19 particles with the Yukawa repulsion exp(−2r)/r in a periodic 2D cell

19 identical classical particles lie in a periodic cell of area 19, which is a 60° rhombus. They and their images interact by v(r) = exp(−2r)/r. Enclose e₀, the least value of the energy per particle e.

Bounds, including the one on the difference from the infinite crystal, are rounded outwards (lower ones down, upper ones up). Gaps come from the printed bounds.

The edges are 4.684, 4.684, and the wave exp(2πik·x) with indices (n₁ n₂) has k² = q/16.454, where q = n₁² + n₂² − n₁n₂. Take Ewald's split v = s + w with s = ∫ exp(−τr²) exp(−1/τ) dτ/√(πτ) over τ > π, and let a hat denote the Fourier transform. Then e = b + ½ Σ s(r) + ½ Σ m ŵ(k). The first sum is over a particle's partners and images, averaged over particles, and the second over k ≠ 0, with m = |Σ exp(2πik·x)|²/361. The constant is b = [ŵ(0) − w(0)]/2 = 0.3650503729. Both sums are nonnegative, so e₀ ≥ 0.3650.

A Bravais lattice fits if its reciprocal basis has integer indices with determinant ±19. The best found are:
basis | q | first three r (partners) | ½ Σ s | ½ Σ m ŵ | e, at most
(3 5) (2 −3) | 19, 19 | 1.075 (6), 1.861 (6), 2.149 (6) | 0.015195978 | 0.013296498 | 0.393542849
(1 4) (5 1) | 13, 21 | 0.889 (2), 1.13 (2), 1.373 (2) | 0.0263 | 0.0222 | 0.4136
(1 3) (7 2) | 7, 39 | 0.652 (2), 1.304 (2), 1.54 (2) | 0.1268 | 0.0956 | 0.588
(1 2) (10 1) | 3, 91 | 0.427 (2), 0.854 (2), 1.281 (2) | 0.5918 | 0.3667 | 1.324
None of 304 numerical descents beats the first.

Following Delsarte and Yudin, move a function g(x) = Σ g_k cos(2πk·x)/19 from the first sum to the second. Both stay nonnegative if g lies below s summed over images and g_k ≥ −ŵ(k), and the bound rises by [g₀ − g(0)]/2. Linear programs find g, and Taylor bounds on boxes prove the inequality. Gaps are relative to the 0.0285 between b and the upper bound. Unused waves have g_k = 0, so their ½ Σ m ŵ is dropped, which is listed for the best trial on the same scale. The relaxed (dual) optimum can give an unused wave an impossible m ≤ −0.002, and the first with k² < 5.5 is named.
q up to | waves | lower bound | gap | dropped | violated | seconds
4 | 18 | 0.3699 | 83% | 47% | m(3 2) = −0.26 | 0.1
9 | 36 | 0.3785 | 53% | 47% | m(4 2) = −0.11 | 0.1
16 | 60 | 0.3800 | 48% | 47% | m(5 5) = −0.21 | 0.1
36 | 126 | 0.39353921 | 0.013% | under 0.1% | – | 0.4 (second of two passes)
52 | 198 | 0.39353922 | 0.013% | under 0.1% | – | 0.1
81 | 300 | 0.393542814 | 0.00012% | under 0.1% | – | 0.09 (second of two passes)
So 0.393542814 ≤ e₀ ≤ 0.393542849. The smallest gaps also reflect the solver's tolerance, which tightens from row to row.

Some waves of the best certificate, with m averaged over those related by symmetry (uncertified; 0 means zero within the solvers' tolerance):
indices | number | q | k | ŵ | ŵ + g_k | m, relaxed | m, trial
(1 1) | 6 | 1 | 0.247 | 0.777 | 0.803 | 0 | 0
(2 1) | 6 | 3 | 0.427 | 0.342 | 0.346 | 0 | 0
(2 2) | 6 | 4 | 0.493 | 0.241 | 0.238 | 0 | 0
(3 2) | 12 | 7 | 0.652 | 0.0949 | 0.0803 | 0 | 0
(3 3) | 6 | 9 | 0.740 | 0.0541 | 0.0382 | 0 | 0
(4 2) | 6 | 12 | 0.854 | 0.0245 | 0.00992 | 0 | 0
(4 3) | 12 | 13 | 0.889 | 0.0190 | 0.00538 | 0 | 0
(4 4) | 6 | 16 | 0.986 | 0.00907 | 2.7×10⁻⁶ | 0 | 0
(5 3) | 12 | 19 | 1.075 | 0.00443 | 0 | 0.50 | 0.50
(5 4) | 12 | 21 | 1.130 | 0.00278 | 1.3×10⁻⁶ | 0 | 0
(5 5) | 6 | 25 | 1.233 | 0.00111 | 0.0012 | 0 | 0
(6 3) | 6 | 27 | 1.281 | 0.000710 | 0.00057 | 0 | 0
(6 4) | 12 | 28 | 1.304 | 0.000568 | 0.0015 | 0 | 0

The infinite triangular crystal has e = 0.393542849. The trial matches that, and nothing in this cell is more than 3.5×10⁻⁸ lower.